Quantum bond vibrations in the dianion of heptalene, C₁₂H₁₀²⁻

In a Su–Schrieffer–Heeger model without Coulomb terms, 14 π electrons in all, each of spin ½, move on 12 carbon atoms, bonded along 1–2–3–4–5–6–7–8–9–10–11–12–1, 4–10. The one-electron matrix h has −t on each of the 13 bonds, and each t is the coordinate of its own untruncated oscillator, with the potential (t − 1)²/κ and the quantum ω. In units of an unstrained bond's hopping, κ = 1 and ω = 0.05. Enclose the ground energy E, counted from the free oscillators' zero-point energy.

Bounds are rounded outwards (lower ones down, upper ones up), and both terms of a bond's energy are rounded so as to lower it. The tables' gaps come from the printed numbers.

At t = 1, det(x + h) = x(x − 1)(x + 1)(x² − 3)(x³ + x² − 3x − 1)(x⁴ − x³ − 5x² + 3x + 4). The occupied Hückel levels are −2.278, −1.732, −1.481, −1.317, −1.000, 0, 0.311, which before rounding give −14.996. A Lewis structure that doubles 1–12, 2–3, 4–5, 6–7, 8–9, at t = 2, gives E ≤ −5·3 = −15.

At any geometry the electrons' energy is at least −tr|X| + 2μ, with X = h − μ, and tr|X| ≤ tr(A + XA⁻¹X)/2 for every matrix A > 0. That is quadratic in the t's, so H lies above a set of softened harmonic oscillators. For μ = 0 and a diagonal A, each atom adds −A/2. A bond gains −ct², with c the mean of 1/A on its two atoms, and its ground energy is −c/(1 − κc) + (ω/2)(√(1 − κc) − 1).
A = 2.5, as in McClelland's bound, gives E ≥ −12·1.25 − 13(0.6667 + 0.0057) = −23.7412. Better, take A = 2.4 on the ten atoms with two bonds and 2.8 on the two atoms with three bonds:
eight bonds of type 2–2: c = 5/12, 1 − κc = 7/12, energy −0.7143 − 0.006
four bonds of type 2–3: c = 65/168, 1 − κc = 103/168, energy −0.6311 − 0.0055
one bond of type 3–3: c = 5/14, 1 − κc = 9/14, energy −0.5556 − 0.005
So E ≥ −(10·2.4 + 2·2.8)/2 − 8·0.7203 − 4·0.6366 − 1·0.5606 = −23.6694.

From above, relaxing the bonds to t = 1 + κp, with p the bond order, moves the levels to −3.50, −2.79, −2.49, −2.01, −1.57, 0, 0.34, at an elastic cost of 4.542. From the unrounded levels, that determinant gives E ≤ −19.502, and mixing in states with one phonon and one electron–hole pair gives E ≤ −19.537 (20 ms). The unrounded levels' HOMO–LUMO gap goes from 0.394 to 0.970. The tables give upper minus lower bound relative to the upper bound's gain over Hückel, here 4.541. The choice A = |X|, with μ at the Fermi level, makes the inequality exact at one geometry. At the relaxed one its diagonal is 2.14, 2.09, 2.09, 2.35, 2.09, 2.09, 2.14, 2.09, 2.09, 2.35, 2.09, 2.09. The first two rows are worked above, and the last bound is a separate certificate with a full matrix A.
A | E ≥ | gap
a number | −23.7412 | 93%
by number of bonds | −23.6694 | 91%
|X| with every t ≈ 1.58 | no bound: the oscillators are unstable | undefined
|X| at the relaxed geometry | no bound: the oscillators are unstable | undefined
optimized (0.2 s) | −19.706 | 3.7%

The optimized A leaves frequencies of 0.07, 0.14, 0.17, 0.25, 0.41, 0.46, 0.48, 0.56, 0.66, 0.68, 0.69, 0.72, 0.76 times ω. Against the determinant it loses 0.204, 14% of that in the potential's minimum and 86% in zero-point energy, while the phonon admixture gains 0.035. Uncertified:
bonds | Hückel p | relaxed t | mean t in the lower bound
1–2, 1–12, 6–7, 7–8 | 0.62 | 1.62 | 1.60
2–3, 5–6, 8–9, 11–12 | 0.57 | 1.57 | 1.59
3–4, 4–5, 9–10, 10–11 | 0.63 | 1.64 | 1.60
4–10 | 0.23 | 1.12 | 1.21

one change | range of relaxed t | E ≥, relaxed A | E ≥, optimized A | E ≤ | gap
ω = 0.03 | as above | unstable | −19.637 | −19.523 | 2.5%
ω = 0.3 | as above | unstable | −20.470 | −19.681 | 17%
ω = 0.5 | as above | unstable | −20.992 | −19.773 | 26%
ω = 1 | as above | unstable | −22.133 | −19.951 | 44%
κ = 0.1 | 1.02 to 1.06 | −15.468 | −15.467 | −15.448 | 4.2%
κ = 0.2 | 1.04 to 1.13 | −15.938 | −15.937 | −15.901 | 4.0%
κ = 0.3 | 1.06 to 1.19 | −16.408 | −16.406 | −16.354 | 3.8%
κ = 1.2 | 1.12 to 1.77 | unstable | −20.687 | −20.450 | 4.3%
κ = 1.5 | 1.11 to 1.96 | unstable | −22.211 | −21.823 | 5.7%